Heat-bath dynamics of the paths of a 3-state Markov chain

A doubly infinite sequence of the letters a, b, c is a stationary Markov chain, whose transition matrix is [[3,2,1], [3,1,2], [0,4,2]]/6. At rate 1 each site is redrawn given all the others. Bound the generator's gap Δ in equilibrium.

All bounds are rounded outwards (lower ones down, upper ones up). The percentage width comes from the printed bounds, as does the percentage after “at least”, which is rounded down.

Minus the generator is H = Σhᵢ, with projectors hᵢ = 1 − (conditional average over site i). In each context, with a dot for that site, the odds of a:b:c are
3:2:0 in a·a
3:1:2 in a·b
3:4:2 in a·c
3:1:0 in b·a
6:1:8 in b·b
3:2:4 in b·c
0:1:2 in c·b
0:2:1 in c·c
Elsewhere its value is forced.
The moves connect all fillings of 2 or more sites, so only constants are invariant.

Path coupling gives Δ ≥ κ if a one-site difference between two copies always heals faster, by κ, than it spreads. The same update rule extends to forbidden configurations, so the copies may pass through those. The difference heals at rate 1, and spreads at the total variation by which it shifts a neighbour's law. When the site beyond is a, b, c, that is:
difference | left | right | worst total
a/b | 1/3, 8/15, 2/3 | 3/20, 1/5, 2/9 | 8/9
a/c | 4/15, 4/9, 1/3 | 3/5, 1/2, 1/3 | 47/45
b/c | 5/18, 7/45, 1/3 | 3/4, 2/5, 4/9 | 13/12
So κ = 1 − 13/12 = −1/12, which fails.

On 2 free sites (in parentheses) between fixed ones, the slowest blocks of H are
a(aa,ab,ba,bb,cb)a: [[48,−24,−24,0,0], [−36,66,0,−10,−20], [−36,0,51,−15,0], [0,−30,−45,95,−20], [0,−30,0,−10,40]]/60, characteristic polynomial x(x − 1)(x − 2)(200x² − 400x + 153), eigenvalues 0, (20 − √94)/20, 1, (20 + √94)/20, 2
b(aa,ab,ba,bb,cb)a: [[39,−24,−15,0,0], [−36,72,0,−4,−32], [−45,0,60,−15,0], [0,−24,−45,101,−32], [0,−24,0,−4,28]]/60, characteristic polynomial x(x − 1)(x − 2)(400x² − 800x + 261), eigenvalues 0, (20 − √139)/20, 1, (20 + √139)/20, 2
c(ba,bb,cb)a: [[3,−3,0], [−9,17,−8], [0,−4,4]]/12, characteristic polynomial x(2x² − 4x + 1), eigenvalues 0, (2 − √2)/2, (2 + √2)/2
c(ba,bb,bc,cb,cc)c: [[6,−2,−4,0,0], [−3,13,−4,−6,0], [−3,−2,8,0,−3], [0,−3,0,6,−3], [0,0,−6,−6,12]]/9, characteristic polynomial x(x − 1)(x − 2)(27x² − 54x + 20), eigenvalues 0, (9 − √21)/9, 1, (9 + √21)/9, 2

A short certificate, checked exactly, is M = {h₁,h₂} + ΣᵢΣ_P aᵢ(P) Pᵢ ≥ 0, where h = ΣP, with one projector P for each context:
context | a₁, a₂ | 1 − Σa
a·a | 0.05, 0.83 | 0.12
a·b | 0.33, 0.55 | 0.12
a·c | 0.4, 0.48 | 0.12
b·a | 0.02, 0.86 | 0.12
b·b, b·c | 0.47, 0.41 | 0.12
c·b | 0.81, 0.07 | 0.12
c·c | 0.75, 0.13 | 0.12
The anticommutators have total weight 1 at distance 1, as in H², and farther terms commute and have products ≥ 0. So the translates of M add up to at most H² − 0.12H, and Δ ≥ 0.12.

The transfer matrix on a, b, c is [[3,2,1], [3,1,2], [0,4,2]]/6. From (x − 1)(12x² − 1) = 0 its top eigenvalue is 1, with left vector (4, 4, 3) and right (1, 1, 1). So P(aa) = 2/11, P(ab) = 4/33, P(ac) = 2/33, P(ba) = 2/11, P(bb) = 2/33, P(bc) = 4/33, P(cb) = 2/11, P(cc) = 1/11.

Upper bounds. A test function Σₓe^(ikx)uₓ gives Δ ≤ f/S, its Dirichlet form over its variance, per site. Below, [w] is 1 where the string w occurs and 0 elsewhere. For u = [b] at k = π, f sums probability × rate × |change|² over one direction of each move that contributes: a(b→a)a 2/33 × 3/5 × 1; a(b→a)b 2/99 × 1/2 × 1; a(b→a)c 4/99 × 1/3 × 1; a(c→b)b 4/99 × 1/6 × 1; a(c→b)c 2/99 × 4/9 × 1; b(b→a)a 1/33 × 3/4 × 1; b(b→a)b 1/99 × 2/5 × 1; b(b→a)c 2/99 × 1/3 × 1; b(c→b)b 8/99 × 1/15 × 1; b(c→b)c 4/99 × 2/9 × 1; c(c→b)b 2/33 × 1/3 × 1; c(c→b)c 1/33 × 2/3 × 1. S is the Fourier sum of the covariances at all distances. The best few distinct bounds from each length of string, with k the best multiple of π/2 or π/3 for each u:
u | mean | covariance at distance 0, 1, … | k | S | f | Δ ≤
[a] | 4/11 | 28/121, 6/121, 7/363 | 0 | 508/1331 | 329/1980 | 0.436
[b] | 4/11 | 28/121, −26/363, 7/363 | π | 52/121 | 0.164 | 0.382
[a] − [c] | 1/11 | 76/121, 74/363, 19/363 | 0 | 1580/1331 | 1621/3564 | 0.384
[b] − [c] | 1/11 | 76/121, −58/363, 19/363 | π | 12/11 | 1597/3564 | 0.411
[aa] | 2/11 | 18/121, 7/121, 3/242 | 0 | 402/1331 | 433/1980 | 0.725
[cb] | 2/11 | 18/121, −4/121, 8/1089 | π | 86/363 | 82/495 | 451/645
[bcb] | 8/99 | 728/9801, −64/9801, 112/9801 | π | 392/3267 | 0.1065 | 0.888
[cba] | 1/11 | 10/121, −1/121, −1/121 | π | 32/363 | 29/440 | 0.748
Optimizing u on 2, 3, 4, 5, 6 sites (5, 13, 34, 89, 233 parameters, 0.3 s) gives Δ ≤ 0.365, 0.35314, 0.35262, 0.35257, 0.35256 at k = π.

Lower bounds. Let εₘ be the least nonzero level of m consecutive terms with the worst fixed boundary. Terms more than 1 apart commute, so their products are ≥ 0, and ‖h‖ ≤ 1. Squaring the block and adding its translates, as Knabe did, then gives Δ ≥ (mεₘ − 1)/(m − 1). Gosset and Mozgunov's weights j(m + 1 − j) on the terms give (28/27)(ε₆ − 3/28) at m = 6. More flexibly, a semidefinite program makes Σᵢⱼhᵢhⱼ/(m − |i − j|) − γΣhᵢ/m + Y⊗1 − 1⊗Y ≥ 0 on the block, where Y acts on the excited states of m − 1 terms, within each class of strings that they connect. Over all translates Y cancels and only distant products are missing, so H² ≥ γH and Δ ≥ γ.
m | largest matrix | εₘ ≥ | that boundary | Knabe | Gosset–Mozgunov | unknowns in Y | γ | seconds
2 | 8 | 0.2928 | c…a | none | none | 16 | 0.264 | 0.03
3 | 21 | 0.3265 | c…a | none | 0.0368 | 155 | 0.3461 | 0.05
4 | 55 | 0.3262 | c…a | 0.1016 | 0.150 | 1180 | 0.35175 | 0.6
5 | 144 | 0.3366 | c…a | 0.170 | 0.211 | 8394 | 0.35236 | 79
6 | 377 | 0.3368 | c…a | 0.204 | 0.238 | – | not run | 0.4

What mattered at m = 4. Each version of that inequality is limited by a worst block state (uncertified), whose products at distance 0, 1, … add up to about the best γ, in units of its energy. With Y = 0 it has 20, 29, 30, 21% of its energy on successive terms, whereas Y forces equal shares.
version | % of its energy in the leading contexts | products by distance | γ
Y = 0 | c·b: 32, b·a: 31, a·a: 9, b·b: 9, the rest: 19 | 1.000, −0.913, 0.025, 0.0003 | 0.112
no products beyond distance 1 | c·b: 24, b·a: 23, b·b: 12, a·b: 11, the rest: 30 | 1.000, −0.709 | 0.291
full | c·b: 22, b·a: 18, a·a: 13, c·c: 11, the rest: 36 | 1.000, −0.677, 0.028, 0.001 | 0.35175

So 0.35236 ≤ Δ ≤ 0.35256, a width of 0.057% of the upper bound. The level ε₆ ≤ 0.3369, with 13, 21, 17, 16, 20, 13% of its energy on successive terms, lies at least 4.3% below Δ: the ends put it inside the bulk gap.